Bose–Bose mixture on the plaquette square lattice at filling 1/2 + 1/2

Each site of the infinite plaquette square lattice (disjoint 2×2 plaquettes, joined by link bonds) holds any number of bosons a and b, with n = n_a + n_b. A site has 2 plaquette bonds and 2 link bonds.
H = −Σ_plaquette K_ij − ¼ Σ_link K_ij + Σ u_i, with K_ij = a_i†a_j + b_i†b_j + h.c. and u = 5n_a(n_a − 1) + 5n_b(n_b − 1) + (5/2)n_a n_b.
Bound e, the lowest energy per site at mean density ⟨n_a⟩ = 1/2 and ⟨n_b⟩ = 1/2.

Bounds and percentage ranges are rounded outwards (lower ends down, upper ends up), and the tail's coefficients down. Gaps and other percentages come from the printed numbers.

Anderson's bound writes H as a sum of overlapping cluster Hamiltonians h, each at least its lowest level. Single bonds need no chemical potential here. Each h conserves N = Σ n, so small N can be diagonalized (levels at or near the minimum are rounded down, to certified floors). For the tail of large N, h is bounded by a sum of one-site floors, since ±K_ij ≤ n_i + n_j, and minimizing over the composition gives u ≥ (25/8)n² − 5n.
A plaquette bond has h = −K₁₂ + 0.4(u₁ + u₂). On |a, b⟩, |ab, 0⟩ (symmetrized) it is [0, −2; −2, 1]. For N = 0…4 the lowest levels, with their (N_a, N_b), are 0, −1 (1, 0), −1.5616 (1, 1), −0.85 (2, 1), 0.334 (2, 2). For whole n the floor is 1.25n² − 3n ≥ 3n − 7 on each end, so h ≥ 3N − 14, which is at least 1 from N = 5 on.
A link bond has 1/4 times the h of a plaquette bond.
So e ≥ −1.5616 − 0.3904 ≥ −1.952.

For the star of bonds around a site, let h be 0.55u − 0.26n at the centre, plus the mean of 0.37u − 0.06n − K over its 2 plaquette neighbours, plus the mean of 0.08u + 0.01n − 0.25K over its 2 link neighbours. For N = 0…7 the lowest levels, with their (N_a, N_b), are 0, −0.882 (1, 0), −1.436 (1, 1), −1.586 (2, 1), −1.6765 (2, 2), −1.675 (3, 2), −1.629 (3, 3), −1.493 (4, 3), and none is below −1.315 from there to N = 13. For whole n the floor is 1.71875n² − 4.26n ≥ 0.7n − 3.24125 on the centre, 0.57812n² − 1.455n ≥ 0.7n − 1.99752 on each of 2 tips and 0.125n² − 0.32n ≥ 0.7n − 2.08 on each of 2 tips, so h ≥ 0.7N − 11.397, which is at least −1.597 from N = 14 on. The stars add up to H with u replaced by u − 0.31n, so e ≥ 0.31 − 1.6765 ≥ −1.367.

Trial states bound e from above. The best Gutzwiller product of one-site states that was found has probabilities P(0), P(1), … ≈ 0.211, 0.587, 0.193, 0.009, <0.001, … with |⟨a⟩| = 0.60 and |⟨b⟩| = 0.60. From its unrounded amplitudes, on-site energy 0.78514 and hopping −1.80909 give e ≤ −1.023. Products of clusters of 2 sites, holding 1/2 of the plaquette bonds, give −1.083. Those of 3 sites, holding 1/2 of the plaquette bonds and 1/6 of the link bonds, give −1.086.

In the table, a cluster's bonds first have equal weights within a class, each with its share of its ends. Then each u, n_a, n_b and bond gets its own weight. The chemical potential is optimized for every entry. Sectors up to the listed N are certified one by one, on symmetric states, which hold the lowest level by Perron–Frobenius. An asterisk means that the tail's floor is reached, so a higher N could do better. Gaps from the reweighted bounds to −1.086 are relative to T = 1.84, the size of the hopping energy in the cluster product.
clusters | sites | N ≤ | states in the largest sector | e ≥ (equal) | e ≥ (reweighted) | gap | seconds
bonds | 2, 2 | 18 | 50 | −1.952 | −1.952 | 47% | 1
pairs of adjacent bonds of one class | 3, 3 | 8 | 117 | −1.524 | −1.518 | 23% | 0.7
4-rings | 4, 4, 4 | 10 | 784 | −1.508 | −1.460 | 20% | 3
stars | 5 | 13 | 19100 | −1.369 | −1.365* | 15% | 27

For the stars, leaving the weights of n or of u unoptimized gives −1.366 or −1.369. With all weights free, also making equivalent sites agree on every P(n) up to n = 4 gives −1.361. Thus −1.361 ≤ e ≤ −1.086, and the Gutzwiller bound is too high by 3.4% to 19% of T.

With the hopping scaled by s, using reweighted 4-rings:
s | e ≥ | Gutzwiller e ≤
1/4 | −0.129 | −0.001
1/2 | −0.484 | −0.226
3/4 | −0.949 | −0.594
5/4 | −1.997 | −1.493
3/2 | −2.552 | −1.992
2 | −3.695 | −3.049
As e is concave in s, the true hopping energy at s = 1 is at least (−3.695 + 1.086)/1 = −2.609 and at most (−1.086 + 0.129)/0.75 = −1.276.